Critical couplings of the finite-range well (1 − r²)²/r^(3/2) in four dimensions, from Birman–Schwinger traces

In the continuum in four dimensions, H = −∇² − g v(r) (ħ = 1, mass ½), with v(r) = (1 − r²)²/r^(3/2) for r < 1 and v = 0 beyond. Bound states with ℓ = 0 appear at couplings g₁ < g₂ < …. Bound the first two from the sums Tₙ = Σⱼ gⱼ⁻ⁿ, then repeat for ℓ = 1 and for ℓ = 2.

Bounds are rounded outwards (lower ones down, upper ones up). Percentages come from the printed numbers.

At zero energy the radial function is f, with f″ + 3f′/r = −g v f and f(0) = 1. It joins 1/r² at r = 1 when the Jost function D(g) = f(1) + f′(1)/2 vanishes. In f = Σ(−g)ⁿfₙ, with f₀ = 1, the step from v fₙ to fₙ₊₁ turns r^p into r^(p+2)/((p + 2)(p + 4)). With D = Σ(−g)ⁿdₙ, so that dₙ₊₁ = ∫₀¹ r v fₙ dr/2:

v f₀ = 1/r^(3/2) − 2√r + r^(5/2)
f₁ = 4√r/5 − 8r^(5/2)/45 + 4r^(9/2)/117
d₁ = 1 − 2/5 + 1/9 = 32/45 ≈ 0.7111111
v f₁ = 4/(5r) − 16r/9 + 232r³/195 − 16r⁵/65 + 4r⁷/117
f₂ = 4r/15 − 16r³/135 + 232r⁵/6825 − 16r⁷/4095 + 4r⁹/11583
d₂ = 2/5 − 8/27 + 116/975 − 8/455 + 2/1053 = 38144/184275 ≈ 0.2069950
d₃ ≈ 0.03398604, d₄ ≈ 0.003625703, d₅ ≈ 0.0002729020, d₆ ≈ 0.00001530779

Decimals are shown rounded, and later steps use unrounded values. D is the determinant Π(1 − g/gⱼ) of a positive kernel, so T₁ = d₁, T₂ = d₁T₁ − 2d₂, and so on by Newton's identities:

T₂ = 1024/2025 − 76288/184275 = 5632/61425 ≈ 0.09168905
T₃ = 180224/2764125 − 1220608/8292375 + 580599808/5694492375 ≈ 0.01996281
T₄ ≈ 0.0141957728 − 0.0189791735 + 0.0241678536 − 0.0145028138 ≈ 0.004881639
T₅ ≈ 0.001241568, T₆ ≈ 0.0003206541

Positivity means Tₙ^(−1/n) < g₁ < Tₙ₋₁/Tₙ. By Bonferroni's inequalities, the first zero of D cut off at order n is a lower bound for odd n and an upper one for even n. A validated node count gives 3.82807 < g₁ < 3.82808, and brackets give each printed bound's relative error, from the middle of that interval.

n | Tₙ^(−1/n) | Tₙ₋₁/Tₙ | zero at order n
1 | 1.40 (63%) | none | 1.40 (63%)
2 | 3.30 (14%) | 7.76 (103%) | none
3 | 3.68 (3.9%) | 4.60 (20%) | 2.45 (36%)
4 | 3.783 (1.2%) | 4.09 (6.8%) | none
5 | 3.812 (0.42%) | 3.94 (2.9%) | 3.39 (11%)
6 | 3.8223 (0.15%) | 3.872 (1.1%) | none

Four traces also define a 2×2 Ritz problem, (T₁ − gT₂)(T₃ − gT₄) = (T₂ − gT₃)², or g² − 33.43606g + 117.9498 = 0. Its roots G₁ ≈ 4.00809 and G₂ ≈ 29.428 give g₁ ≤ 4.01, 1.4 times closer than T₃/T₄, and g₂ ≤ 29.5. Taking G₂⁻⁴ ≈ 1.33×10⁻⁶ out of T₄ raises that trace's bound from 3.78319 to g₁ ≥ 3.78345, which removes 0.58% of its error. Taking G₁⁻³ ≈ 0.015531 out of T₃ gives g₂ ≥ 6.08, which is 28% below the node count's g₂ ≈ 8.4387.

For ℓ = 1, the divisor is (p + 2)(p + 6) and D = f(1) + f′(1)/4:
v f₀ = 1/r^(3/2) − 2√r + r^(5/2)
f₁ = 4√r/9 − 8r^(5/2)/65 + 4r^(9/2)/153
d₁ = 1/2 − 1/5 + 1/18 = 16/45 ≈ 0.3555556
v f₁ = 4/(9r) − 592r/585 + 792r³/1105 − 1744r⁵/9945 + 4r⁷/153
f₂ = 4r/45 − 592r³/12285 + 88r⁵/5525 − 1744r⁷/765765 + 4r⁹/17901
d₂ = 1/9 − 148/1755 + 198/5525 − 436/69615 + 1/1377 = 178816/3132675 ≈ 0.05708093
d₃ ≈ 0.005565288, d₄ ≈ 0.0003735015
T₂ = 256/2025 − 357632/3132675 = 512/41769 ≈ 0.01225789
T₃ = 8192/1879605 − 2861056/140970375 + 79197036544/4743512148375 ≈ 0.0007587856
T₄ ≈ 0.00026979044 − 0.00069969201 + 0.00197876914 − 0.00149400615 ≈ 0.00005486142
Then g² − 105.5017g + 1235.756 = 0, so 11.62 ≤ g₁ ≤ 13.5 and, from T₄, 14.2 ≤ g₂ ≤ 92.1.

For ℓ = 2, the divisor is (p + 2)(p + 8) and D = f(1) + f′(1)/6:
v f₀ = 1/r^(3/2) − 2√r + r^(5/2)
f₁ = 4√r/13 − 8r^(5/2)/85 + 4r^(9/2)/189
d₁ = 1/3 − 2/15 + 1/27 = 32/135 ≈ 0.2370370
v f₁ = 4/(13r) − 784r/1105 + 107992r³/208845 − 2192r⁵/16065 + 4r⁷/189
f₂ = 4r/91 − 784r³/29835 + 107992r⁵/11486475 − 2192r⁷/1461915 + 4r⁹/25515
d₂ = 2/39 − 392/9945 + 53996/3132675 − 1096/337365 + 2/5103 = 5179648/197358525 ≈ 0.02624487
d₃ ≈ 0.001816725, d₄ ≈ 0.00008876014
T₂ = 1024/18225 − 10359296/197358525 = 9728/2631447 ≈ 0.003696825
T₃ ≈ 0.0008762845 − 0.0062210052 + 0.0054501757 ≈ 0.0001054550
T₄ ≈ 0.000024996742 − 0.000097022685 + 0.000430631166 − 0.000355040546 ≈ 3.564677×10⁻⁶
Then g² − 221.2254g + 5507.511 = 0, so 23.0 ≤ g₁ ≤ 28.6 and, from T₄, 26.3 ≤ g₂ ≤ 193.

In these two cases node counts give g₁ ≈ 12.097 and 24.731, and g₂ ≈ 20.018 and 35.961, so g₂/g₁ goes from 2.20 to 1.65 and 1.45. Bargmann's 1/T₁ now falls short of g₁ by 77% and 83%, and T₂^(−1/2) by 25% and 33%. These intervals don't order the second ℓ = 0 level and the first ℓ = 2 level, which the node count puts at g ≈ 8.4387 and 24.731.